Bazley's bounds for two electrons on a ring, with screened Coulomb repulsion

Two spin-polarized electrons on a ring have H = ½(p₁² + p₂²) + V, with V = 5/(0.25r + r³) along the chord r, for unit radius. E is the lowest level with total angular momentum 1.

Bounds are rounded outwards (lower ones down, upper ones up). Gaps come from the printed numbers.

Write the state as f(r) times the free state with momenta 0 and 1. On f, H = 1/2 + K + V, and means ⟨…⟩ have the weight r²/(4 − r²)^(1/2) on [0, 2]. Here Krᵏ = ¼k(k + 2) rᵏ − k(k + 1) rᵏ⁻², so Kr² = −6 + 2r² and Kr⁴ = −20r² + 6r⁴. ⟨Krᵏ⟩ = 0 and ⟨r⟩ = μ = (16/3)/π ≈ 1.697653 give ⟨r²⟩ = 3, ⟨r³⟩ = (16/5)μ, ⟨r⁴⟩ = 10, ⟨r⁵⟩ = (384/35)μ, ⟨r⁶⟩ = 35, ⟨r⁷⟩ = (4096/105)μ, ⟨r⁸⟩ = 126, ⟨r⁹⟩ = (32768/231)μ and ⟨r¹¹⟩ = (524288/1001)μ.

K has eigenfunctions f₀ = 1, f₁ = 1 − (1/3)r² and f₂ = 1 − r² + (1/5)r⁴, at 0, 2 and 6, and ⟨f₁²⟩ = ⟨1 − (2/3)r² + (1/9)r⁴⟩ = 1 − 2 + 10/9 = 1/9 and ⟨f₂²⟩ = ⟨1 − 2r² + (7/5)r⁴ − (2/5)r⁶ + (1/25)r⁸⟩ = 1 − 6 + 14 − 14 + 126/25 = 1/25. If P projects on the first n, Schwarz's inequality gives Bazley's V ≥ P(PV⁻¹P)⁻¹P. K plus this smaller operator is an n × n matrix with all other levels untouched, so its levels are lower bounds. V⁻¹ = (0.25r + r³)/5 needs
⟨f₀|0.25r + r³|f₀⟩ = ⟨(1/4)r + r³⟩ = (1/4)μ + (16/5)μ = (69/20)μ
⟨f₀|0.25r + r³|f₁⟩ = ⟨(1/4)r + (11/12)r³ − (1/3)r⁵⟩ = (1/4)μ + (44/15)μ − (128/35)μ = −(199/420)μ
⟨f₁|0.25r + r³|f₁⟩ = ⟨(1/4)r + (5/6)r³ − (23/36)r⁵ + (1/9)r⁷⟩ = (1/4)μ + (8/3)μ − (736/105)μ + (4096/945)μ = (913/3780)μ
⟨f₀|0.25r + r³|f₂⟩ = ⟨(1/4)r + (3/4)r³ − (19/20)r⁵ + (1/5)r⁷⟩ = (1/4)μ + (12/5)μ − (1824/175)μ + (4096/525)μ = (61/2100)μ
⟨f₁|0.25r + r³|f₂⟩ = ⟨(1/4)r + (2/3)r³ − (6/5)r⁵ + (31/60)r⁷ − (1/15)r⁹⟩ = (1/4)μ + (32/15)μ − (2304/175)μ + (31744/1575)μ − (32768/3465)μ = −(5843/69300)μ
⟨f₂|0.25r + r³|f₂⟩ = ⟨(1/4)r + (1/2)r³ − (33/20)r⁵ + (13/10)r⁷ − (39/100)r⁹ + (1/25)r¹¹⟩ = (1051/12012)μ.
Normalized, V⁻¹ ≈ [[1.171, −0.4826, 0.04931], [−0.4826, 0.7381, −0.4294], [0.04931, −0.4294, 0.7427]], which is inverted before rounding.
n = 1 gives the level 5/((69/20)μ) ≈ 0.854 < 2, so E − 1/2 ≥ 0.853.
For n = 2, inverting and adding K gives [[1.1685, 0.7641], [0.7641, 3.8545]], with lowest eigenvalue 2.5115 − √(1.343² + 0.7641²) ≈ 0.966 < 6, so E − 1/2 ≥ 0.966.
For n = 3, inverting and adding K gives [[1.3385, 1.2410, 0.6286], [1.2410, 5.1922, 1.7633], [0.6286, 1.7633, 8.3242]], with lowest eigenvalue 0.972 < 12, so E − 1/2 ≥ 0.971.

Rayleigh–Ritz in the same functions gives upper bounds. Here are the bounds on E − 1/2, with gaps relative to V's shift of this level, about 0.972.
n | lower | upper | gap
1 | 0.853 | 1.618 | 79%
2 | 0.9663 | 0.9759 | 0.99%
4 | 0.972174 | 0.972203 | 0.0030%
8 | 0.97219915 | 0.97220001 | 8.8×10⁻⁵%
16 | 0.97219949 | 0.97219989 | 4.1×10⁻⁵%
32 | 0.972199688 | 0.972199780 | 9.5×10⁻⁶%
Even functions miss the cusp f′(0)/f(0) = 10. Inner projections and Rayleigh–Ritz on 8 powers of r, odd ones included (40 ms), give 0.972199692 ≤ E − 1/2 ≤ 0.972199768. Altogether 1.472199692 ≤ E ≤ 1.472199768.